Effective mass along ∇y from the ground state's density, in an oblique lattice with plane group p2

In the infinite continuum, H = −∇² + (∇²√ρ)/√ρ has ground state √ρ, where

ρ = 1 + 0.25 C₁ + 0.5 C₂ − 0.35 C₃
C₁ = cos x
C₂ = cos(x − y)
C₃ = cos(x + y)

The coordinates are the phases of the reciprocal basis vectors, in which ∇² = ∂x² + 0.5∂x∂y + 1.25∂y². For small k along ∇y the lowest band is φ|k|². Bound φ = m/m*, which is also a mean-field condensate's superfluid fraction at this density.

Bounds are rounded outwards (lower ones down, upper ones up). Percentages come from the printed numbers.

For periodic u, the state √ρ exp(iκ(y + u)) has energy κ²J, where J = ⟨ρ|∇(y + u)|²⟩ is a mean over the cell. The best u is exact to order κ², so φ = min J/1.25. Subdividing the cell proves 0.11 ≤ ρ ≤ 1.89, so φ ≥ 0.11. By Cauchy–Schwarz, any conserved current also gives a lower bound. A uniform one gives φ ≥ 1/⟨1/ρ⟩ ≥ 0.68. At fixed y, ρ averages to 1, so no u(y) improves on φ ≤ 1.

Any u has a residual r = ∇·ρ∇(y + u), and correcting it would lower J by exactly ⟨r (−∇·ρ∇)⁻¹ r⟩. Replacing ρ there by its extremes puts the minimum between J − R/0.11 and J − R/1.89, where R = ⟨r (−∇²)⁻¹ r⟩. These ten waves are needed, with −∇²f = tf:

wave | t | mean square
f₁ = sin x | 1 | 1/2
f₂ = sin(x − y) | 1.75 | 1/2
f₃ = sin(x + y) | 2.75 | 1/2
f₄ = sin y | 1.25 | 1/2
f₅ = sin 2x | 4 | 1/2
f₆ = sin(2x − y) | 4.25 | 1/2
f₇ = sin 2y | 5 | 1/2
f₈ = sin(2x + y) | 6.25 | 1/2
f₉ = sin(2x − 2y) | 7 | 1/2
f₁₀ = sin(2x + 2y) | 11 | 1/2

∇y·∇C₁ = −0.25 f₁, ∇y·∇C₂ = f₂ and ∇y·∇C₃ = −1.5 f₃. So u = 0 has r = −0.0625 f₁ + 0.5 f₂ + 0.525 f₃ and R = 0.0625²×(1/2)/1 + 0.5²×(1/2)/1.75 + 0.525²×(1/2)/2.75 ≈ 0.1235, giving 0.10 ≤ φ ≤ 0.95, which gains nothing from below. Next vary u in f₁, f₂ and f₃.

−∇·(C₁∇f₁) = f₅
−∇·(C₂∇f₁) = (1/8) f₄ + (7/8) f₆
−∇·(C₃∇f₁) = (1/8) f₄ + (9/8) f₈
−∇·(C₁∇f₂) = −(1/2) f₄ + (5/4) f₆
−∇·(C₂∇f₂) = (7/4) f₉
−∇·(C₃∇f₂) = (3/4) f₅ − f₇
−∇·(C₁∇f₃) = (3/4) f₄ + 2 f₈
−∇·(C₂∇f₃) = (5/4) f₅ + (3/2) f₇
−∇·(C₃∇f₃) = (11/4) f₁₀

With coefficients c₁, c₂ and c₃, J = 1.25 + 0.0625 c₁ − 0.5 c₂ − 0.525 c₃ + 0.5 c₁² + 0.875 c₂² + 1.375 c₃². Near its minimum, u = −0.06 f₁ + 0.29 f₂ + 0.19 f₃ has J ≈ 1.1265 and
r = −0.0025 f₁ − 0.0075 f₂ + 0.0025 f₃ + 0.00175 f₄ − 0.027625 f₅ − 0.064375 f₆ − 0.244 f₇ − 0.118625 f₈ − 0.25375 f₉ + 0.182875 f₁₀.
Then R ≈ 0.0138 (its largest parts being 43% from f₇, 33% from f₉ and 11% from f₁₀), so 0.800 ≤ φ ≤ 0.896. The best u has the symmetry of ∇y·∇ρ, and all such waves up to a cutoff give:

symmetrized waves in u | J/1.25 ≤ | φ ≥ | φ ≤ | width/(1 − φ) | time
4 with t ≤ 2.75 | 0.902 | 0.802 | 0.896 | 82% | 0.8 ms
9 with t ≤ 6.25 | 0.895 | 0.839 | 0.892 | 46% | 0.7 ms
20 with t ≤ 13.75 | 0.8868 | 0.8789 | 0.8863 | 6.4% | 0.6 ms
44 with t ≤ 30.25 | 0.8854 | 0.8843 | 0.8854 | 0.96% | 0.9 ms
98 with t ≤ 68 | 0.885152 | 0.885097 | 0.885149 | 0.045% | 1 ms
217 with t ≤ 149 | 0.88513790 | 0.88513694 | 0.88513784 | 0.00078% | 3 ms

So 1.1297675 ≤ m*/m ≤ 1.1297687. Second order in ρ − 1 gives 1 − 0.1235/1.25, which is provably too high, by about 14% of 1 − φ. Along ∇x, φ lies in [0.876, 0.877], so that direction is heavier.

Changing the modulation gives:

ρ | second order | certified φ
1 + 0.125 C₁ + 0.25 C₂ − 0.175 C₃ | 0.975 | [0.974, 0.975]
1 + 0.5 C₂ − 0.35 C₃ | 0.903 | [0.889, 0.890]
1 + 0.25 C₁ − 0.35 C₃ | 0.958 | [0.955, 0.956]
1 + 0.25 C₁ + 0.5 C₂ | 0.941 | [0.935, 0.936]